Is there a bond in the 6gσ state of BLi⁷⁺?

An electron in ℝ³ has H = −½Δ − 5/r_A − 3/r_B in atomic units, with A and B fixed R apart. In ξ = (r_A+r_B)/R and η = (r_B−r_A)/R, the level that becomes 6g in the united atom, 6gσ, has axial angular momentum m = 0, one node in ξ and 4 nodes in η. With its energy E(R), does W = E + 15/R have a well, or dip under its limit at infinite R?

Bounds are rounded outwards (lower ones down, upper ones up), with distances after "good to" rounded up. The percentage and the limit on t come from the printed numbers, and are rounded down.

2sσ, 3pσ, 4dσ, 5fσ and 6gσ never cross, so at large R they end at −25/8 (n = 2 on A), −25/18 (n = 3 on A), −9/8 (n = 2 on B), −25/32 (n = 4 on A) and −1/2 (n = 3 on B) (in a tie B's state is lower, as it feels the larger neighbour), 6gσ with parabolic numbers n₁ = 1, n₂ = 1. There W ≈ −1/2 + 10/R + 20/R³ (uncertified), which repels at long range through the charges 5 and 2 of the fragments.

With E = −2p²/R², 2r_Ar_B(H−E) is the sum of X = −∂(ξ²−1)∂ + p²(ξ²−1) − 8Rξ on ξ > 1 and Y = −∂(1−η²)∂ + p²(1−η²) − 2Rη on |η| < 1. X's second eigenvalue α and Y's fifth β grow with p and cancel at the level, so 6gσ lies above a trial energy exactly when α + β > 0 there. On Laguerre and Legendre series, X and Y are diagonal plus a sum of squares. Dropping the squares beyond a cut gives exact floors under α and β, and zeroing the coefficients beyond it gives ceilings. At R = 80, cuts at N Laguerre and L Legendre terms give:
N | L | W ≥ | W ≤ | above −1/2?
3 | 16 | −1.407 | −0.336 | undecided
3 | 18 | −1.132 | −0.359 | undecided
3 | 20 | −0.874 | −0.370 | undecided
3 | 23 | −0.424 | −0.374 | yes
3 | 26 | −0.377 | −0.374 | yes
3 | 29 | −0.376 | −0.374 | yes

By the virial theorem the product RE falls as R grows, with slope −⟨−½Δ⟩. So a floor under E at R keeps W ≥ −1/2 inwards as far as (RE + 15)/(−1/2). From R = 80:
E(80) ≥ −0.563, so RW ≥ 80×(−0.563) + 15 = −30.04, good to 61.
E(61) ≥ −0.582, so RW ≥ 61×(−0.582) + 15 = −20.502, good to 42.
E(42) ≥ −0.619, so RW ≥ 42×(−0.619) + 15 = −10.998, good to 22.
E(22) ≥ −0.727, so RW ≥ 22×(−0.727) + 15 = −0.994, good to 2.
E(2) ≥ −0.955, so RW ≥ 2×(−0.955) + 15 = 13.09, which isn't negative.
These 5 steps (0.1 s) prove W ≥ −1/2 for all R ≤ 80. They exclude neither a well above −1/2 nor one beyond 80. The 10/R alone would allow steps of 10/(1/2) ≈ 20; the first is 19, and the shortest but the last 19.

At R = 80, E ≤ −0.5624 lies at least 0.0624 under −1/2, which is at least 33.2% of the repulsion 15/80. Multiplying both charges by t and dividing R by t multiplies E by t² and the repulsion by t³, so 6gσ would dip under its limit for t < 0.332.